# Bounds from the two-particle reduced Hamiltonian: one C=O bond and one lone pair of methyl vinyl ketone with the three bonds at C3 in one plane

Methyl vinyl ketone (C₄H₆O, SMILES C=CC(C)=O, with its heavy atoms numbered from the left), with the three bonds at C3 in one plane. Bond lengths in Å: C3–O 1.21. We keep 6 electrons in 5 atom-centred combinations of RHF/6-31G orbitals, and freeze the other 32. They are 1 = sp(C3→O), 2 = sp(O→C3), 3 = p(C3), 4 = p(O), 5 = p′(O).

H = Σ h_pq E_pq + ½ Σ (pq|rs) (E_pq E_rs − δ_qr E_ps), where E_pq = a†_p↑ a_q↑ + a†_p↓ a_q↓. It is defined by these rounded integrals, in units of 10 millihartree, with h_pq = h_qp and (pq|rs) = (qp|rs) = (rs|pq). Any others are zero.
h11 = −297, h22 = −439, h33 = −240, h44 = −367, h55 = −364, h12 = −78, h25 = −1, h34 = −14
(11|11) = 80, (11|22) = 61, (11|33) = 62, (11|44) = 46, (11|55) = 47, (22|22) = 113, (22|33) = 44, (22|44) = 82, (22|55) = 79, (33|33) = 62, (33|44) = 36, (33|55) = 36, (44|44) = 80, (44|55) = 70, (55|55) = 75
(12|12) = 2, (13|13) = 8, (14|14) = 1, (15|15) = 1, (24|24) = 9, (25|25) = 9, (34|34) = 1, (45|45) = 4
(11|12) = 4, (22|12) = 2, (22|34) = −1, (33|12) = 2, (33|34) = −1, (44|34) = −1, (55|34) = −1
(12|34) = 1, (13|14) = 1, (13|24) = 2, (14|24) = 1, (15|25) = 1

Proved bounds are rounded outwards, and the gaps between them come from the printed numbers. Means, estimates and other approximate numbers below are rounded one at a time, so a list of them can miss its exact total in the last digit, and one that shows as zero may just be small. The bounds and gains that are used to compare choices come from unrounded coefficients, so a proof with rounded ones can differ from them. Choices that are combined are tuned again together, so their gains do not simply add.

The aim is to bound the lowest energy E of 6 electrons from below, with a proof that diagonalizes only a two-particle matrix.

## A trial state

H is small enough to diagonalize numerically, so we use the ground state and its energy to choose a short trial state, allowing up to nine configurations and 36 determinants in all. For an upper bound, mix these configurations, where |02↑↓2⟩ means a†_2↑ a†_2↓ a†_3↑ a†_4↓ a†_5↑ a†_5↓ acting on the vacuum, and so on:
φ1 = |↑↓↑↓2⟩ − |↑↓↓↑2⟩ − |↓↑↑↓2⟩ + |↓↑↓↑2⟩
φ2 = |02↑↓2⟩ − |02↓↑2⟩
φ3 = |20↑↓2⟩ − |20↓↑2⟩
φ4 = |↑↓022⟩ − |↓↑022⟩
φ5 = |02022⟩
φ6 = |20022⟩
φ7 = |02202⟩
φ8 = |↑↓202⟩ − |↓↑202⟩
φ9 = |20202⟩
The determinant |↑↓↑↓2⟩ has the energy −297 − 439 − 240 − 367 − 2·364 + 75 + 61 + 62 + 46 + 2·47 + 44 + 82 + 2·79 + 36 + 2·36 + 2·70 − 8 − 1 − 9 − 9 − 4 = −1232. By the Slater–Condon rules, the lower triangle of ⟨φi|H + 1232|φj⟩ is
φ1: 44
φ2: −302, −14
φ3: −294, 4, 192
φ4: −74, 0, 4, 24
φ5: 4, −38, 0, −156, 40
φ6: 0, 0, −36, −152, 2, 51
φ7: 0, −38, 0, 0, 1, 0, 14
φ8: −74, 4, 0, 2, 0, 0, −146, 156
φ9: 4, 0, −36, 0, 0, 1, 2, −142, 209
Take ψ = 41 φ1 + 50 φ2 + 27 φ3 + 48 φ4 + 46 φ5 + 39 φ6 + 24 φ7 + 16 φ8 + 8 φ9. Then ⟨ψ|H + 1232|ψ⟩ = −3524357 and ⟨ψ|ψ⟩ = 22579, so E ≤ −1232 − 3524357/22579 ≤ −1388.09.

## Putting every pair in the lowest pair state

Each of N particles belongs to N − 1 pairs, so H is the sum over all pairs of M/(N − 1), where M = h(1) + h(2) + (N − 1) v(1, 2) is Coleman's reduced Hamiltonian for two particles, and v is the repulsion. If M's lowest eigenvalue is m, then M − m is a sum of projectors on pair states, each of which contributes the square of an operator that removes a pair. There are N(N − 1)/2 pairs, so E ≥ N m/2.

Write s12 for the singlet pair state of orbitals 1 and 2, t12 for their triplets, and so on. The diagonal of M is 2 h_pp + (N − 1)(pp|pp) for s_pp, and h_pp + h_qq + (N − 1)((pp|qq) ± (pq|pq)) for s_pq and t_pq. All eigenvalues below include the off-diagonal elements too, and were bounded in exact arithmetic.

With N = 6 electrons, the diagonal is
s11 −194, s12 −421, s13 −187, s14 −429, s15 −421, s22 −313, s23 −459, s24 −351, s25 −363, s33 −170, s34 −422, s35 −424, s44 −334, s45 −361, s55 −353
t12 −441, t13 −267, t14 −439, t15 −431, t23 −459, t24 −441, t25 −453, t34 −432, t35 −424, t45 −401
Its lowest singlet and triplet eigenvalues are at least −504.33 and −530.48, so E ≥ −3·530.48 = −1591.44.

The same can be done with the 4 holes. The completely filled state has the energy −822. Holes repel each other as electrons do, and their one-particle matrix is minus the Fock matrix of that state, h′_pq = −h_pq − Σ_r (2 (pq|rr) − (pr|rq)):
h′11 = −203, h′22 = −186, h′33 = −169, h′44 = −166, h′55 = −161, h′12 = 70, h′25 = 1, h′34 = 21

With N = 4 holes, the diagonal is
s11 −166, s12 −200, s13 −162, s14 −228, s15 −220, s22 −33, s23 −223, s24 −79, s25 −83, s33 −152, s34 −224, s35 −222, s44 −92, s45 −105, s55 −97
t12 −212, t13 −210, t14 −234, t15 −226, t23 −223, t24 −133, t25 −137, t34 −230, t35 −222, t45 −129
Its lowest singlet and triplet eigenvalues are at least −324.2 and −302.09, so E ≥ −822 − 2·324.2 = −1470.4.

Holes do better, so go on with holes. The bound is still about 82.3 below the upper bound.

## Limits on how the pairs can be distributed

From now on let s12 and t12 also stand for the mean numbers of hole pairs in those states, and n1 for the mean number of holes in orbital 1. Counting pairs gives 3 n1 = 2 s11 + Σ_q (s1q + t1q), over q ≠ 1. The bound lets all 6 pairs sit in one state, which fermions can't do. None of these quantities can be negative:
- 3 − Σ s, summed over all singlet states, which is half the excess of the total spin squared over its least value.
- 1 − n_p + s_pp, 2 − n_p − n_q + 2 s_pq and 6 − 3 n_p − 3 n_q + 2 t_pq, from squaring the operators that add a pair of holes (the D condition).
- n_p − 2 s_pp, n_p + s_pq − t_pq and 3 n_p − 3 s_pq − t_pq, from squaring the operators that flip a spin in p, or move a particle from p to q without or with a spin matrix (the G condition).
Subtracting any positive multiples of them from H only lowers it, and changes only the diagonal of M and a constant. Subtracting x s_pq or x t_pq lowers that element by 3x, and subtracting x n_p lowers each element by x for each of its particles in p.

Optimizing all 71 quantities together shows that they could raise the bound to about −1409.07 (computed, not proved), and we look for a short proof that comes close to that. We add a few quantities at a time, and stop when the rest would close little of the gap to the upper bound.

## Round 1

The bound so far would be reached by about these numbers of pairs, after sharing out any under 0.1 among the rest:
s11 = 1.94, s12 = 3.59, s22 = 0.47
They imply n ≈ (2.49, 1.51, 0.00, 0.00, 0.00), against (1.21, 0.79, 1.31, 0.69, 0.00) in ψ. That puts more than two holes in orbital 1. By itself a quantity can help only if it is negative for these numbers, and it can be used most heavily if it is nearly zero in ψ. Each table has a selection of the quantities not yet subtracted. Of those that are clearly negative, it has up to seven that are most negative compared with their effect on M, and any with Σ s. Of those that are clearly positive, it has the one that is smallest in ψ. The last column is what each quantity would add alone, with the best multiples (computed, not proved).

| quantity | for these numbers | in ψ | gain |
| --- | --- | --- | --- |
| 3 − Σ s | −3.00 | 0.00 | 22.1 |
| n1 − 2 s11 | −1.39 | 0.52 | 12.3 |
| 6 − 3 n1 − 3 n2 + 2 t12 | −6.00 | 0.00 | 44.2 |
| 3 n1 − 3 s12 − t12 | −3.30 | 2.04 | 10.0 |
| 3 n2 − 3 s12 − t12 | −6.24 | 0.81 | 29.0 |
| 6 − 3 n1 − 3 n3 + 2 t13 | −1.47 | 0.73 | 12.8 |
| 6 − 3 n1 − 3 n4 + 2 t14 | −1.47 | 1.66 | 10.4 |
| 6 − 3 n3 − 3 n4 + 2 t34 | 6.00 | 0.00 | 0.0 |

Optimizing these together, and leaving out those that add little, leads us to subtract
7.7(6 − 3 n1 − 3 n2 + 2 t12)

This leaves the constant 46.2 to pay, and the diagonal of M becomes
s11 −119.8, s12 −153.8, s13 −138.9, s14 −204.9, s15 −196.9, s22 13.2, s23 −199.9, s24 −55.9, s25 −59.9, s33 −152, s34 −224, s35 −222, s44 −92, s45 −105, s55 −97
t12 −212, t13 −186.9, t14 −210.9, t15 −202.9, t23 −199.9, t24 −109.9, t25 −113.9, t34 −230, t35 −222, t45 −129
Its lowest singlet and triplet eigenvalues are at least −278.89 and −278.99, so E ≥ −822 − 2·278.99 − 46.2 = −1426.18.

## Round 2

The bound so far would be reached by about these numbers of pairs, after sharing out any under 0.1 among the rest:
t13 = 2.21, t14 = 0.98, t23 = 2.52, t24 = 0.29
They imply n ≈ (1.06, 0.94, 1.58, 0.42, 0.00).

| quantity | for these numbers | in ψ | gain |
| --- | --- | --- | --- |
| 3 − Σ s | 3.00 | 0.00 | 0.0 |
| 1 − n3 + s33 | −0.58 | 0.05 | 8.1 |
| 2 − n1 − n3 + 2 s13 | −0.64 | 0.24 | 5.9 |
| n1 + s13 − t13 | −1.15 | 0.44 | 8.6 |
| n3 + s13 − t13 | −0.63 | 0.55 | 4.2 |
| n4 + s14 − t14 | −0.56 | 0.24 | 4.2 |
| n2 + s23 − t23 | −1.58 | 0.24 | 9.8 |
| n3 + s23 − t23 | −0.94 | 0.76 | 5.5 |

Optimizing these together with the ones subtracted earlier, and leaving out those that add little, leads us to subtract, in all,
12.4(1 − n3 + s33) + 16.6(6 − 3 n1 − 3 n2 + 2 t12) + 3.9(n4 + s14 − t14) + 6.4(n2 + s23 − t23)

This leaves the constant 112 to pay, and the diagonal of M becomes
s11 −66.4, s12 −106.8, s13 −99.8, s14 −193.8, s15 −170.2, s22 53.8, s23 −186.4, s24 −39.5, s25 −39.6, s33 −164.4, s34 −215.5, s35 −209.6, s44 −99.8, s45 −108.9, s55 −97
t12 −218.4, t13 −147.8, t14 −176.4, t15 −176.2, t23 −148, t24 −93.5, t25 −93.6, t34 −221.5, t35 −209.6, t45 −132.9
Its lowest singlet and triplet eigenvalues are at least −237.7 and −237.69, so E ≥ −822 − 2·237.7 − 112 = −1409.4.

## Where the slack is

As we saw, all the quantities together give about −1409.07. They only change the diagonal of M. The full D, Q and G conditions, whose squares also mix different orbitals, would give about −1388.64 with the same limit on the spin (both computed, not proved).

The lower bound is at most 21.31 below the upper bound. Evaluating each nonnegative part in ψ shows where that slack lies.

| part | slack |
| --- | --- |
| 12.4(1 − n3 + s33) | 0.63 |
| 16.6(6 − 3 n1 − 3 n2 + 2 t12) | 0.00 |
| 3.9(n4 + s14 − t14) | 0.94 |
| 6.4(n2 + s23 − t23) | 1.55 |
| the pairs above the lowest eigenvalue of M | 18.19 |

## Result

So −1409.40 ≤ E ≤ −1388.09 is proved for this Hamiltonian. The window is 21.31 wide (about 213 millihartree). Diagonalizing in floating point gives E ≈ −1388.45, which isn't part of the proof.

# The same method for one C=O bond and one lone pair of methyl vinyl ketone with the three bonds at C3 each 40° out of plane

Methyl vinyl ketone (C₄H₆O, SMILES C=CC(C)=O, with its heavy atoms numbered from the left), with the three bonds at C3 each 40° out of plane. Bond lengths in Å: C3–O 1.21. We keep 6 electrons in 5 atom-centred combinations of RHF/6-31G orbitals, and freeze the other 32. They are 1 = sp(C3→O), 2 = sp(O→C3), 3 = sp(C3), 4 = p(O), 5 = p′(O).

H = Σ h_pq E_pq + ½ Σ (pq|rs) (E_pq E_rs − δ_qr E_ps), where E_pq = a†_p↑ a_q↑ + a†_p↓ a_q↓. It is defined by these rounded integrals, in units of 10 millihartree, with h_pq = h_qp and (pq|rs) = (qp|rs) = (rs|pq). Any others are zero.
h11 = −293, h22 = −437, h33 = −256, h44 = −365, h55 = −373, h12 = −80, h13 = −8, h14 = −1, h15 = −1, h23 = 10, h24 = −2, h25 = −1, h34 = −11, h45 = −1
(11|11) = 79, (11|22) = 59, (11|33) = 60, (11|44) = 45, (11|55) = 45, (22|22) = 111, (22|33) = 42, (22|44) = 81, (22|55) = 82, (33|33) = 64, (33|44) = 35, (33|55) = 35, (44|44) = 79, (44|55) = 72, (55|55) = 82
(12|12) = 2, (13|13) = 6, (14|14) = 1, (15|15) = 1, (23|23) = 1, (24|24) = 9, (25|25) = 9, (45|45) = 4
(11|12) = 4, (11|13) = 1, (11|34) = −1, (22|12) = 3, (22|13) = 2, (22|23) = −4, (22|24) = 1, (22|34) = −1, (33|12) = 1, (33|13) = 2, (33|23) = 2, (33|24) = 1, (33|34) = −1, (44|12) = 1, (44|13) = 2, (44|23) = −3, (44|34) = −2, (55|12) = 1, (55|13) = 2, (55|23) = −3, (55|34) = −1
(12|13) = 1, (13|14) = 1, (13|24) = 2, (14|24) = 1, (15|25) = 1

The aim is to bound the lowest energy E of 6 electrons from below, with a proof that diagonalizes only a two-particle matrix.

## A trial state

H is small enough to diagonalize numerically, so we use the ground state and its energy to choose a short trial state, allowing up to nine configurations and 36 determinants in all. For an upper bound, mix these configurations, where |02↑↓2⟩ means a†_2↑ a†_2↓ a†_3↑ a†_4↓ a†_5↑ a†_5↓ acting on the vacuum, and so on:
φ1 = |↑↓↑↓2⟩ − |↑↓↓↑2⟩ − |↓↑↑↓2⟩ + |↓↑↓↑2⟩
φ2 = |02↑↓2⟩ − |02↓↑2⟩
φ3 = |20↑↓2⟩ − |20↓↑2⟩
φ4 = |↑↓022⟩ − |↓↑022⟩
φ5 = |02022⟩
φ6 = |20022⟩
φ7 = |02202⟩
φ8 = |↑↓202⟩ − |↓↑202⟩
φ9 = |20202⟩
The determinant |↑↓↑↓2⟩ has the energy −293 − 437 − 256 − 365 − 2·373 + 82 + 59 + 60 + 45 + 2·45 + 42 + 81 + 2·82 + 35 + 2·35 + 2·72 − 6 − 1 − 9 − 9 − 4 = −1254. By the Slater–Condon rules, the lower triangle of ⟨φi|H + 1254|φj⟩ is
φ1: 34
φ2: −298, −6
φ3: −294, 4, 176
φ4: −70, −4, 0, 72
φ5: 0, −34, 0, −150, 72
φ6: −4, 0, −36, −148, 2, 68
φ7: −4, −32, 0, 0, 0, 0, −5
φ8: −66, 0, −4, 0, 0, 0, −148, 108
φ9: 0, 0, −34, 0, 0, 0, 2, −146, 181
Take ψ = 43 φ1 + 50 φ2 + 29 φ3 + 29 φ4 + 27 φ5 + 25 φ6 + 38 φ7 + 26 φ8 + 14 φ9. Then ⟨ψ|H + 1254|ψ⟩ = −3048426 and ⟨ψ|ψ⟩ = 20106, so E ≤ −1254 − 3048426/20106 ≤ −1405.61.

## Putting every pair in the lowest pair state

All eigenvalues below include the off-diagonal elements too, and were bounded in exact arithmetic.

With N = 6 electrons, the diagonal is
s11 −191, s12 −425, s13 −219, s14 −428, s15 −436, s22 −319, s23 −478, s24 −352, s25 −355, s33 −192, s34 −446, s35 −454, s44 −335, s45 −358, s55 −336
t12 −445, t13 −279, t14 −438, t15 −446, t23 −488, t24 −442, t25 −445, t34 −446, t35 −454, t45 −398
Its lowest singlet and triplet eigenvalues are at least −508.41 and −538.79, so E ≥ −3·538.79 = −1616.37.

The same can be done with the 4 holes. The completely filled state has the energy −875. Holes repel each other as electrons do, and their one-particle matrix is minus the Fock matrix of that state, h′_pq = −h_pq − Σ_r (2 (pq|rr) − (pr|rq)):
h′11 = −194, h′22 = −181, h′33 = −145, h′44 = −166, h′55 = −163, h′12 = 69, h′13 = −7, h′14 = 1, h′15 = 1, h′23 = 5, h′24 = −1, h′25 = 1, h′34 = 21, h′45 = 1

With N = 4 holes, the diagonal is
s11 −151, s12 −192, s13 −141, s14 −222, s15 −219, s22 −29, s23 −197, s24 −77, s25 −71, s33 −98, s34 −206, s35 −203, s44 −95, s45 −101, s55 −80
t12 −204, t13 −177, t14 −228, t15 −225, t23 −203, t24 −131, t25 −125, t34 −206, t35 −203, t45 −125
Its lowest singlet and triplet eigenvalues are at least −314.57 and −282.62, so E ≥ −875 − 2·314.57 = −1504.14.

Holes do better, so go on with holes. The bound is still about 98.5 below the upper bound.

## Limits on how the pairs can be distributed

From now on let s12 and t12 also stand for the mean numbers of hole pairs in those states, and n1 for the mean number of holes in orbital 1. Counting pairs gives 3 n1 = 2 s11 + Σ_q (s1q + t1q), over q ≠ 1. None of these quantities can be negative:
- 3 − Σ s, summed over all singlet states, which is half the excess of the total spin squared over its least value.
- 1 − n_p + s_pp, 2 − n_p − n_q + 2 s_pq and 6 − 3 n_p − 3 n_q + 2 t_pq, from squaring the operators that add a pair of holes (the D condition).
- n_p − 2 s_pp, n_p + s_pq − t_pq and 3 n_p − 3 s_pq − t_pq, from squaring the operators that flip a spin in p, or move a particle from p to q without or with a spin matrix (the G condition).
Subtracting x s_pq or x t_pq lowers that element by 3x, and subtracting x n_p lowers each element by x for each of its particles in p.

Optimizing all 71 quantities together shows that they could raise the bound to about −1431.00 (computed, not proved), and we look for a short proof that comes close to that.

## Round 1

The bound so far would be reached by about these numbers of pairs, after sharing out any under 0.1 among the rest:
s11 = 1.8, s12 = 3.68, s22 = 0.52
They imply n ≈ (2.43, 1.57, 0.00, 0.00, 0.00), against (1.23, 0.77, 1.00, 1.00, 0.00) in ψ. That puts more than two holes in orbital 1. The last column is what each quantity would add alone, with the best multiples (computed, not proved).

| quantity | for these numbers | in ψ | gain |
| --- | --- | --- | --- |
| 3 − Σ s | −3.00 | 0.00 | 31.9 |
| n1 − 2 s11 | −1.17 | 0.52 | 8.7 |
| 6 − 3 n1 − 3 n2 + 2 t12 | −6.00 | 0.00 | 63.9 |
| 3 n1 − 3 s12 − t12 | −3.76 | 2.14 | 12.8 |
| 3 n2 − 3 s12 − t12 | −6.32 | 0.75 | 42.3 |
| 6 − 3 n1 − 3 n3 + 2 t13 | −1.28 | 1.06 | 13.4 |
| 6 − 3 n1 − 3 n4 + 2 t14 | −1.28 | 1.24 | 10.8 |
| 6 − 3 n3 − 3 n4 + 2 t34 | 6.00 | 0.00 | 0.0 |

Optimizing these together, and leaving out those that add little, leads us to subtract
11.2(6 − 3 n1 − 3 n2 + 2 t12)

This leaves the constant 67.2 to pay, and the diagonal of M becomes
s11 −83.8, s12 −124.8, s13 −107.4, s14 −188.4, s15 −185.4, s22 38.2, s23 −163.4, s24 −43.4, s25 −37.4, s33 −98, s34 −206, s35 −203, s44 −95, s45 −101, s55 −80
t12 −204, t13 −143.4, t14 −194.4, t15 −191.4, t23 −169.4, t24 −97.4, t25 −91.4, t34 −206, t35 −203, t45 −125
Its lowest singlet and triplet eigenvalues are at least −248.9 and −249.02, so E ≥ −875 − 2·249.02 − 67.2 = −1440.24.

## Round 2

The bound so far would be reached by about these numbers of pairs, after sharing out any under 0.1 among the rest:
t13 = 1.24, t14 = 2.32, t23 = 1.72, t24 = 0.72
They imply n ≈ (1.19, 0.81, 0.99, 1.01, 0.00).

| quantity | for these numbers | in ψ | gain |
| --- | --- | --- | --- |
| 3 − Σ s | 3.00 | 0.00 | 0.0 |
| 1 − n1 + s11 | −0.19 | 0.12 | 1.9 |
| n3 + s13 − t13 | −0.25 | 0.41 | 1.2 |
| 2 − n1 − n4 + 2 s14 | −0.20 | 0.41 | 0.4 |
| n1 + s14 − t14 | −1.13 | 0.59 | 4.6 |
| n4 + s14 − t14 | −1.31 | 0.35 | 6.1 |
| n2 + s23 − t23 | −0.91 | 0.35 | 5.4 |
| n3 + s23 − t23 | −0.73 | 0.59 | 4.6 |

Optimizing these together with the ones subtracted earlier, and leaving out those that add little, leads us to subtract, in all,
6.4(1 − n1 + s11) + 17.3(6 − 3 n1 − 3 n2 + 2 t12) + 3.3(n4 + s14 − t14) + 4.7(n2 + s23 − t23)

This leaves the constant 110.2 to pay, and the diagonal of M becomes
s11 −53.6, s12 −86.5, s13 −82.7, s14 −176.9, s15 −160.7, s22 65.4, s23 −163.9, s24 −33.1, s25 −23.8, s33 −98, s34 −209.3, s35 −203, s44 −101.6, s45 −104.3, s55 −80
t12 −202.3, t13 −118.7, t14 −163.1, t15 −166.7, t23 −141.7, t24 −87.1, t25 −77.8, t34 −209.3, t35 −203, t45 −128.3
Its lowest singlet and triplet eigenvalues are at least −222.91 and −222.91, so E ≥ −875 − 2·222.91 − 110.2 = −1431.02.

## Where the slack is

As we saw, all the quantities together give about −1431.00. They only change the diagonal of M. The full D, Q and G conditions, whose squares also mix different orbitals, would give about −1406.34 with the same limit on the spin (both computed, not proved).

The lower bound is at most 25.41 below the upper bound.

| part | slack |
| --- | --- |
| 6.4(1 − n1 + s11) | 0.80 |
| 17.3(6 − 3 n1 − 3 n2 + 2 t12) | 0.00 |
| 3.3(n4 + s14 − t14) | 1.17 |
| 4.7(n2 + s23 − t23) | 1.67 |
| the pairs above the lowest eigenvalue of M | 21.77 |

## Result

So −1431.02 ≤ E ≤ −1405.61 is proved for this Hamiltonian. The window is 25.41 wide (about 254 millihartree). Diagonalizing in floating point gives E ≈ −1406.10, which isn't part of the proof.